Order of two Bloch levels at Y in an orthorhombic lattice with space group Pban

A particle in the infinite continuum has H = −∇² + V, with

V = −0.5 C₁ − 1.5 C₂ + C₃
C₁ = cos z
C₂ = sin x sin y
C₃ = sin 2x cos y sin z

The coordinates are the phases bᵢ·r of the cell's reciprocal basis, so ∇² = ∂x² + 1.5∂y² + 2∂z², with energies in units of ħ²b₁²/2m. Reciprocal vectors G = (h, j, l) have integer entries, and |G|² = h² + 1.5j² + 2l².

At Bloch vector k = (0, 1/2, 0), sector A is odd under (x, y, z) → (−x + π, −y + π, z) and (−x + π, y, −z). Sector B is odd under (x, −y + π, −z) and (−x + π, −y + π, z). Bound their lowest levels, E_A and E_B, and Δ = E_B − E_A.

Bounds are rounded outwards (lower ones down, upper ones up), and each term in a sum's upper bound is rounded up. Percentages, and bounds on Δ for this V, come from the printed numbers.

Term by term V ≥ −(0.5×1 + 1.5×1 + 1×1) = −3, and subdividing the cell proves V ≥ v = −2.01.

Sector A has symmetrized waves of kinetic energy 1.375, 2.375, 3.375, …, of which eleven are needed.

function | kinetic energy t | mean square
f₁ = cos x cos(y/2) + cos x sin(y/2) | 1.375 | 1/2
f₂ = cos(x + z) cos(y/2) + cos(x − z) sin(y/2) | 3.375 | 1/2
f₃ = cos(x + z) sin(y/2) + cos(x − z) cos(y/2) | 3.375 | 1/2
f₄ = sin 2x cos(y/2) + sin 2x sin(y/2) | 4.375 | 1/2
f₅ = cos(x + z) cos(3y/2) − cos(x − z) sin(3y/2) | 6.375 | 1/2
f₆ = cos(x + z) sin(3y/2) − cos(x − z) cos(3y/2) | 6.375 | 1/2
f₇ = sin 2x cos(3y/2) − sin 2x sin(3y/2) | 7.375 | 1/2
f₈ = cos(3x + z) cos(y/2) + cos(3x − z) sin(y/2) | 11.375 | 1/2
f₉ = cos(3x + z) sin(y/2) + cos(3x − z) cos(y/2) | 11.375 | 1/2
f₁₀ = cos(3x + z) cos(3y/2) − cos(3x − z) sin(3y/2) | 14.375 | 1/2
f₁₁ = cos(3x + z) sin(3y/2) − cos(3x − z) cos(3y/2) | 14.375 | 1/2

C₁f₁ = (1/2) f₂ + (1/2) f₃
C₂f₁ = (1/4) f₄ − (1/4) f₇
C₃f₁ = −(1/8) f₂ + (1/8) f₃ − (1/8) f₅ − (1/8) f₆ − (1/8) f₈ + (1/8) f₉ − (1/8) f₁₀ − (1/8) f₁₁
Vf₁ = −0.375 f₂ − 0.125 f₃ − 0.375 f₄ − 0.125 f₅ − 0.125 f₆ + 0.375 f₇ − 0.125 f₈ + 0.125 f₉ − 0.125 f₁₀ − 0.125 f₁₁

So f₁ has energy θ = 1.375, and squared couplings (after normalization) w₂ = 0.375² = 0.140625, w₃ = 0.125² = 0.015625, w₄ = 0.375² = 0.140625, w₅ = 0.125² = 0.015625, w₆ = 0.125² = 0.015625, w₇ = 0.375² = 0.140625, w₈ = 0.125² = 0.015625, w₉ = 0.125² = 0.015625, w₁₀ = 0.125² = 0.015625 and w₁₁ = 0.125² = 0.015625. W = V − v is nonnegative with mean 2.01 in f₁, so Cauchy–Schwarz gives W ≥ |Wf₁⟩⟨Wf₁|/⟨f₁, Wf₁⟩ (Aronszajn). This rank-one term lifts the lowest level of −∇² + v from −0.635 to at least E, for any E between that and the next level, 0.365, at which Σ w/(t + v − E) ≤ 2.01²/(E + 0.635) − 2.01. At E = 0.36 the left side is 0.15625/1.005 + 0.140625/2.005 + 0.03125/4.005 + 0.140625/5.005 + 0.03125/9.005 + 0.03125/12.005 ≤ 0.156 + 0.071 + 0.008 + 0.029 + 0.004 + 0.003 = 0.271 and the right is at least 2.05, so E_A ≥ 0.36. V averages 0 in f₂, so f₁ + u f₂ has energy (1.375 − 0.75 u + 3.375 u²)/(1 + u²), and u = 0.18 gives E_A ≤ 1.31.

Sector B starts at t = 0.375, 1.375, 2.375, …, of which eight are needed.

function | t | mean square
g₁ = cos(y/2) − sin(y/2) | 0.375 | 1
g₂ = sin x cos(y/2) − sin x sin(y/2) | 1.375 | 1/2
g₃ = cos(y/2) cos z − sin(y/2) cos z | 2.375 | 1/2
g₄ = sin x cos(3y/2) + sin x sin(3y/2) | 4.375 | 1/2
g₅ = cos(2x + z) cos(y/2) − cos(2x − z) sin(y/2) | 6.375 | 1/2
g₆ = cos(2x + z) sin(y/2) − cos(2x − z) cos(y/2) | 6.375 | 1/2
g₇ = cos(2x + z) cos(3y/2) + cos(2x − z) sin(3y/2) | 9.375 | 1/2
g₈ = cos(2x + z) sin(3y/2) + cos(2x − z) cos(3y/2) | 9.375 | 1/2

C₁g₁ = g₃
C₂g₁ = −(1/2) g₂ + (1/2) g₄
C₃g₁ = −(1/4) g₅ − (1/4) g₆ − (1/4) g₇ + (1/4) g₈
Vg₁ = 0.75 g₂ − 0.5 g₃ − 0.75 g₄ − 0.25 g₅ − 0.25 g₆ − 0.25 g₇ + 0.25 g₈

Here θ = 0.375, and w₂ = 0.75²/2 = 0.28125, w₃ = 0.5²/2 = 0.125, w₄ = 0.75²/2 = 0.28125, w₅ = 0.25²/2 = 0.03125, w₆ = 0.25²/2 = 0.03125, w₇ = 0.25²/2 = 0.03125 and w₈ = 0.25²/2 = 0.03125. Now W has mean 2.01, and E = −0.76 lies between −1.635 and −0.635. The sum is 0.28125/0.125 + 0.125/1.125 + 0.28125/3.125 + 0.0625/5.125 + 0.0625/8.125 ≤ 2.250 + 0.112 + 0.090 + 0.013 + 0.008 = 2.473, against 2.01²/0.875 − 2.01 ≥ 2.607, so E_B ≥ −0.76. V averages 0 in g₂, so g₁ + u g₂ has energy (0.375 + 0.75 u + 0.6875 u²)/(1 + 0.5 u²), and u = −0.61 gives E_B ≤ 0.15.

So far −2.07 ≤ Δ ≤ −0.21, which already puts B lower. Now let P project on a sector's n functions of least kinetic energy, listed above or not. Ritz's upper bound ignores the rest. Schur's lower bound keeps the couplings to them, but lowers V to −2.01 among them. Aronszajn's lowers W = V + 2.01 ≥ 0 to WP(PWP)⁻¹PW, and also bounds the second level, which Temple's inequality needs.

sector | n | Ritz (upper) | Schur | Aronszajn | Temple | (upper − best lower)/splitting | time
A | 1 | 1.38 | 0.36 | 0.36 | no bound | 83% | 2 ms
A | 4 | 1.30 | 1.13 | 1.15 | 0.69 | 12% | 3 ms
A | 11 | 1.247 | 1.205 | 1.206 | 0.972 | 3.3% | 3 ms
A | 30 | 1.2194 | 1.2164 | 1.2165 | 1.1783 | 0.24% | 5 ms
A | 68 | 1.216911 | 1.216896 | 1.216896 | 1.216461 | 0.0012% | 12 ms
B | 1 | 0.38 | −0.90 | −0.76 | no bound | 93% | 5 ms
B | 3 | 0.10 | −0.11 | −0.07 | −0.47 | 14% | 5 ms
B | 8 | 0.011 | −0.018 | −0.017 | −0.113 | 2.3% | 5 ms
B | 21 | −0.0092 | −0.0109 | −0.0108 | −0.0230 | 0.13% | 7 ms
B | 51 | −0.010518 | −0.010587 | −0.010586 | −0.011485 | 0.0055% | 13 ms
B | 120 | −0.01058033 | −0.01058048 | −0.01058048 | −0.01058403 | 1.2×10⁻⁵% | 44 ms

Hence −1.22749148 ≤ Δ ≤ −1.22747633, and B is lower. Among all the levels at this k (uncertified), E_A is shared by bands 3 and 4 and E_B is shared by bands 1 and 2.

First-order perturbation theory gives Δ = −1. Second order gives 1.375 − 0.15625/2 − 0.140625/3 − 0.03125/5 − 0.140625/6 − 0.03125/10 − 0.03125/13 ≈ 1.2148 for A, which is provably too low, by about 0.17% of |Δ|. For B it gives 0.375 − 0.28125/1 − 0.125/2 − 0.28125/4 − 0.0625/6 − 0.0625/9 ≈ −0.0564, which is provably too low, by about 3.7% of |Δ|.

By Hellmann–Feynman, ⟨C⟩ is a level's slope in that term's amplitude. Every term has mean 0 in f₁ and g₁. The means in the converged states are uncertified, and the last column is proved.

term | mean in state A | in state B | Δ without the term
C₁ | 0.23 | 0.24 | [−1.23, −1.22]
C₂ | 0.09 | 0.37 | [−0.991, −0.990]
C₃ | −0.05 | −0.03 | [−1.24, −1.23]